Boundary terms in a cluster bound for the Hubbard model on a chain with four-rings and six sites per cell at n = 1

Spin-½ electrons move on an infinite one-dimensional lattice with sites A, B, C, D, E and F in each cell. Each cell's bonds, with the far end's cell offset in brackets, are of three types:
  α: A–B, A–E, B–C, C–E
  β: B–D, B–F, D–E, E–F
  γ: F–D(1)
Coordination numbers are 2 for A and C, 4 for B and E, and 3 for D and F.

  H = −Σ_bonds t T_ij + Σ_sites (U/2) q_i²,

with T_ij = Σ_σ (c†_iσ c_jσ + h.c.) and q_i = n_i − 1. Here t = 1 and U = 2. There is n = 1 electron per site, and e is the ground-state energy per site.

Take the cluster A0 B0 D0 E0 F0 D1, with sites numbered 1 to 6 in that order. Sites are named by position, so B1 is site B of cell 1. Which equalities between the means of equivalent operators raise its lower bound on e most, starting from equal weights?

Bounds are rounded outwards (lower ones down, upper ones up). Gaps and percentages come from the printed numbers.

Averaging a ground state over the lattice's symmetries keeps its energy and gives equivalent terms equal means. The equivalent sites are A ~ C, B ~ E and D ~ F. So if a cluster operator h has the same total coefficient, for each type of term, as one cell of H, then 6e = ⟨h⟩, which is at least the lowest level λ of h over all sectors of particle number and Sᶻ. Particle–hole symmetry makes a chemical potential unnecessary. A cluster's means refer to the lowest state of h, or to a mixture if there are several. The cluster has the bonds α 12 14, β 23 25 34 45, γ 56. Equal weights give
  h = −2(T_12 + T_14) − (T_23 + T_25 + T_34 + T_45 + T_56) + 2 q_1² + (q_2² + q_4²) + (2/3)(q_3² + q_5² + q_6²),
and e ≥ −1.1112. The largest sector has 400 states. Some of the means that should agree are (uncertified)
  q_3² 0.136, q_5² 0.369, q_6² 0.345;
  T_23 0.608, T_25 0.445.

Upper bounds come from trial states. Uncorrelated sites, filled at random so as to minimize just the on-site terms, have energy 0. A Hartree–Fock state in a doubled cell (local spins up to 0.38, hardly any net spin) gives e ≤ −0.8276. Matrix-product states of bond dimension 16, 40 and 100 give e ≤ −0.8564, −0.8657 and −0.8663. A gap is the distance from a lower bound to −0.8663, relative to the energy 0.8663 gained over the uncorrelated sites.

If operators O₁ and O₂ are equivalent in the lattice, a multiple of O₁ − O₂ may be added to h, and the best one forces ⟨O₁⟩ = ⟨O₂⟩. Below, operators are averaged over the permutations generated by (2 4). We write S_i for the spin at i, P_ij = c†_i↑ c†_i↓ c_j↓ c_j↑ + h.c., X_ij = Σ_σ (c†_iσ c_jσ + h.c.)(n_i,−σ − ½), Y_ij = Σ_σ (c†_iσ c_jσ + h.c.)(n_i,−σ − n_j,−σ)² and S_ij = ½ c†_i σ c_j + h.c. (σ being the Pauli matrices). For the five types of operator whose means disagree most, among simple ones on up to three orbitals, imposing just the most violated relation gives
  S_3·S_24 − S_5·S_24, with mean 0.468: e ≥ −1.1019;
  Y_23 − Y_25, with mean 0.410: e ≥ −1.0984;
  S_2·S_5 − S_2·S_3, with mean 0.333: e ≥ −1.1003;
  q_5² T_12 − q_3² T_12, with mean 0.327: e ≥ −1.0841;
  q_5² − q_3², with mean 0.233: e ≥ −1.0874.
Each step below makes such trials and keeps the best, reoptimizing all coefficients. An arrow is a translation, and ~ another symmetry.
step | O₁ | O₂ | their sites | ⟨O₁⟩, ⟨O₂⟩ before | both after | lower bound | its rise as a share of the starting gap
1 | q_5² T_12 | q_3² T_12 | F0 A0 B0 ~ D0 A0 B0 | 0.405, 0.078 | 0.324 | −1.0841 | 11%
2 | Y_23 | Y_25 | B0 D0 ~ B0 F0 | 0.622, 0.260 | 0.284 | −1.0732 | 4.5%
3 | T_23 | T_25 | B0 D0 ~ B0 F0 | 0.567, 0.478 | 0.519 | −1.0719 | 0.5%
4 | q_5² | q_6² | F0 ~ D1 | 0.328, 0.290 | 0.326 | −1.0691 | 1.1%
5 | X_31 | X_51 | D0 A0 ~ F0 A0 | 0.115, 0.059 | 0.067 | −1.0678 | 0.5%
6 | S_2·S_5 | S_2·S_3 | B0 F0 ~ B0 D0 | −0.054, −0.074 | −0.054 | −1.0675 | 0.1%
7 | q_5² T_23 | q_3² T_25 | F0 B0 D0 ~ D0 B0 F0 | 0.173, 0.159 | 0.169 | −1.0673 | 0.1%
8 | P_15 | P_13 | A0 F0 ~ A0 D0 | −0.008, −0.014 | −0.010 | −1.0672 | 0.04%
9 | S_1·S_3 | S_1·S_5 | A0 D0 ~ A0 F0 | 0.029, 0.022 | 0.025 | −1.0672 | 0%

Steps 1, 2, 5, 6, 7, 8 and 9 bring in operators that h did not contain. Rounded to three decimals, the final certificate adds to h
  0.258(q_5² T_12 − q_3² T_12) + 0.094(Y_23 − Y_25) + 0.154(T_23 − T_25) + 1.037(q_5² − q_6²) + 0.282(X_31 − X_51) + 0.124(S_2·S_5 − S_2·S_3) + 0.167(q_5² T_23 − q_3² T_25) + 0.167(P_15 − P_13) + 0.114(S_1·S_3 − S_1·S_5).
With 0, 1, 2, … electrons the lowest levels are about 6.00, 1.09, −3.27, −5.30, −5.95, −6.402, −6.403, −6.402, −5.95, −5.30, −3.27, 1.09, 6.00. The proved minimum gives e ≥ −6.4029/6 ≥ −1.0672.

Optimizing the weights of H's terms imposes 3 relations and gives −1.0760. Whole families, with R_kij = c†_k↑ c†_k↓ (c_i↓ c_j↑ + c_j↓ c_i↑) + h.c., add to that:
family | more relations | lower bound | share of that gap closed
+ q_k² S_i·S_j | 7 | −1.0690 | 3.3%
+ S_i·S_j | 2 | −1.0699 | 2.9%
+ S_k·S_ij | 3 | −1.0704 | 2.7%
+ Y_ij | 1 | −1.0704 | 2.7%
+ q_i² q_j² | 2 | −1.0718 | 2.0%
+ X_ij | 3 | −1.0726 | 1.6%
+ q_k² T_ij | 4 | −1.0733 | 1.3%
+ P_ij | 2 | −1.0748 | 0.6%
+ q_i q_j | 2 | −1.0751 | 0.4%
+ R_kij | 3 | −1.0754 | 0.3%
+ q_k T_ij | 3 | −1.0757 | 0.1%
+ the families on up to two orbitals together | 12 | −1.0670 | 4.3%
+ the families on up to three orbitals together | 32 | −1.0670 | 4.3%
The first eight families' largest mismatches at the optimized weights are q_2² S_4·S_5 −0.005 against q_2² S_3·S_4 −0.093; S_2·S_5 −0.057 against S_2·S_3 −0.280; S_3·S_24 0.355 against S_5·S_24 −0.037; Y_23 0.517 against Y_25 0.315; q_2² q_3² 0.119 against q_2² q_5² 0.098; X_31 0.131 against X_51 0.062; q_1² T_25 0.163 against q_1² T_23 0.129; P_15 −0.008 against P_13 −0.020.
The last row took 1 s from a warm start, and the nine chosen relations reach 99.5% of its gain over their starting point.

The gap 0.2007 of the best bound splits among the terms of H by the difference of their uncertified means:
term | coefficient per site | mean in the bound | in the best trial state | part of the gap
q_i² on A and C | 1/3 | 0.3612 | 0.2102 | −0.050
q_i² on B and E | 1/3 | 0.2958 | 0.2681 | −0.009
q_i² on D and F | 1/3 | 0.3337 | 0.3363 | 0.001
T_ij on α bonds | −2/3 | 1.1603 | 0.7731 | 0.258
T_ij on β bonds | −2/3 | 0.5076 | 0.5545 | −0.031
T_ij on γ bonds | −1/6 | 1.7117 | 1.5171 | 0.032

Result: −1.0670 ≤ e ≤ −0.8663, a gap of 23%. The lower bound comes from adding the families on up to two orbitals together, by a separate certificate that is not shown. The best mean-field energy found, −0.8276, is too high by 0.0387 to 0.2394.